A quantum dot of twelve unit cubes in four layers

Layer 1:
· · · ·
· · · ·
· A · ·
· · · ·

Layer 2:
· · · ·
B C · ·
D E F G
H · · ·

Layer 3:
· · · ·
I J · ·
· · · ·
· · · ·

Layer 4:
· K · ·
· L · ·
· · · ·
· · · ·

Layers are stacked along z, with x to the right and y up the page. Bound the lowest eigenvalue λ of the continuum −∇² in the union of A to L, with ψ = 0 on its surface. Where is the coarse lower bound's slack?

Bounds are rounded outwards (lower ones down, upper ones up). Gaps come from the printed bounds.

Enlarging the dot lowers λ, so the enclosing 4×4×4 box gives λ ≥ π²(1/16 + 1/16 + 1/16) ≥ 1.850. The ball of the same volume 12, with a radius just under 1.4203, lies lower too (Faber–Krahn), so λ ≥ π²/1.4203² ≥ 4.892. Along a wall-to-wall chord of length ℓ, the kinetic energy is at least π²/ℓ² per unit probability. Summed over the axis-parallel chords through a point, 1/ℓ² is 1/16 + 1/4 + 1/4 = 9/16 in E; 1/9 + 1/4 + 1/4 = 11/18 in B and C; 1/16 + 1/9 + 1 = 169/144 in D; 1/9 + 1/4 + 1 = 49/36 in J and L; 1/4 + 1/4 + 1 = 3/2 in I; 1/16 + 1 + 1 = 33/16 in F and G; and no less in A, H and K. So λ ≥ 9π²/16 ≥ 5.551.

A plane section, which costs at least its own lowest level (certified separately), can replace two of the chords. Each cube then pays for its section and for the chord normal to it.

normal | sections and their lower bounds | a cheapest cube | λ ≥
x | ACEJKL 8.44; BDHI 9.35; F, G 19.73 | E: 8.44 + π²/16 | 9.05
y | BCIJL 4.69; ADEFG 8.03; H, K 19.73 | B: 4.69 + π²/9 | 5.78
z | BCDEFGH 4.47; IJ, KL 12.33; A 19.73 | C: 4.47 + π²/9 | 5.56

The inscribed 2×2×1 box BCDE gives λ ≤ 3π²/2 ≤ 14.81. A better trial state mixes the normalized ground states of four boxes, each extended by zero: u₁ on BCDE (2×2×1, level 14.81), u₂ on BCIJ (2×1×2, level 14.81), u₃ on CJL (1×1×3, level 20.84) and u₄ on AE (1×1×2, level 22.21). Where they overlap, (∫uᵢuⱼ, ∫∇uᵢ·∇uⱼ) is (0.360, 2.67) for u₁u₂; (0.129, 0.779) for u₁u₃; (0.216, 1.61) for u₁u₄; (0.486, 6.54) for u₂u₃. These are rounded to the safe side, and ψ = 10u₁ + 9u₂ + u₃ + u₄ has ∫ψ² ≥ 263.448 and ∫|∇ψ|² ≤ 3369.76, so λ ≤ 12.80.

Hersch's method gives each shared face its own number p, and adds p∫ψ² over that face to the energy on one side and −p∫ψ² on the other, which changes nothing in total. Each cube then separates into intervals with these Robin coefficients at their ends (∞ at walls), and λ is at least the lowest cube's level. The table gives each interval's two coefficients and its ground state, with rounded constants and coordinates measured within the cube, and adds up the exact levels, each rounded down.

cube | x ends: ground state | y | z | level ≥
A | (∞, ∞): sin(πx) | (∞, ∞): sin(πy) | (∞, −3): sinh(2.98z) | 9.86 + 9.86 − 8.91 = 10.81
B | (∞, −0.3): sin(1.35x) | (0.9, ∞): sin(1.99(1−y)) | (∞, 1.4): sin(2.15z) | 1.82 + 3.97 + 4.61 = 10.40
C | (0.3, ∞): sin(1.74(1−x)) | (0.1, ∞): sin(1.63(1−y)) | (∞, 1.5): sin(2.17z) | 3.03 + 2.66 + 4.72 = 10.41
D | (∞, −0.6): sin(1.05x) | (3, −0.9): sinh(0.597y + 0.20) | (∞, ∞): sin(πz) | 1.10 − 0.36 + 9.86 = 10.60
E | (0.6, 3): sin(1.49(1−x) + 0.46) | (∞, −0.1): sin(1.50y) | (3, ∞): sin(2.46(1−z)) | 2.22 + 2.26 + 6.03 = 10.51
F | (−3, 3): exp(−3x) | (∞, ∞): sin(πy) | (∞, ∞): sin(πz) | −9.00 + 9.86 + 9.86 = 10.72
G | (−3, ∞): sinh(2.98(1−x)) | (∞, ∞): sin(πy) | (∞, ∞): sin(πz) | −8.91 + 9.86 + 9.86 = 10.81
H | (∞, ∞): sin(πx) | (∞, −3): sinh(2.98y) | (∞, ∞): sin(πz) | 9.86 − 8.91 + 9.86 = 10.81
I | (∞, −0.2): sin(1.43x) | (∞, ∞): sin(πy) | (−1.4, ∞): sinh(1.14(1−z)) | 2.05 + 9.86 − 1.31 = 10.60
J | (0.2, ∞): sin(1.69(1−x)) | (∞, ∞): sin(πy) | (−1.5, 2.3): sinh(1.46(1−z) + 0.75) | 2.85 + 9.86 − 2.15 = 10.56
K | (∞, ∞): sin(πx) | (−3, ∞): sinh(2.98(1−y)) | (∞, ∞): sin(πz) | 9.86 − 8.91 + 9.86 = 10.81
L | (∞, ∞): sin(πx) | (∞, 3): sin(2.46y) | (−2.3, ∞): sinh(2.25(1−z)) | 9.86 + 6.03 − 5.06 = 10.83

Hence λ ≥ 10.40, set by B, which beats the planes' 9.05. Subdividing tightens this. Each row below uses the optimal p on its grid for the lower bound, and Rayleigh–Ritz with piecewise triquadratic functions for the upper one. Graded parts grow as 1:3:5 from both ends.

parts per side | numbers p | functions | lower | upper | gap/upper | time
1 | 13 | 27 | 10.51 | 12.03 | 13% | 10 ms
2 equal | 196 | 447 | 10.94 | 11.82 | 7.4% | 40 ms
4 equal | 1936 | 4767 | 11.31 | 11.72 | 3.5% | 0.4 s
4 graded | 1936 | 4767 | 11.41 | 11.70 | 2.5% | 0.4 s
6 graded | 6948 | 17567 | 11.53 | 11.68 | 1.3% | 2.9 s

With undivided cubes, the best p makes all 12 levels equal, and their Lagrange multipliers act as probabilities. On the best trial state the 12 inequalities have a total slack of 11.68 − 10.51 ≈ 1.2. The shares, uncertified, are:

cube | multiplier | trial probability | slack
C | 25.9% | 28.4% | 32.9%
B | 20.4% | 25.1% | 20.8%
E | 23.7% | 18.3% | 30.7%
D | 10.9% | 11.2% | 4.9%
J | 8.4% | 8.2% | 4.2%
I | 6.8% | 7.2% | 2.9%
A | 2.5% | 0.9% | 2.2%
F | 1.0% | 0.4% | 0.8%
the other four together | 0.4% | 0.3% | 0.6%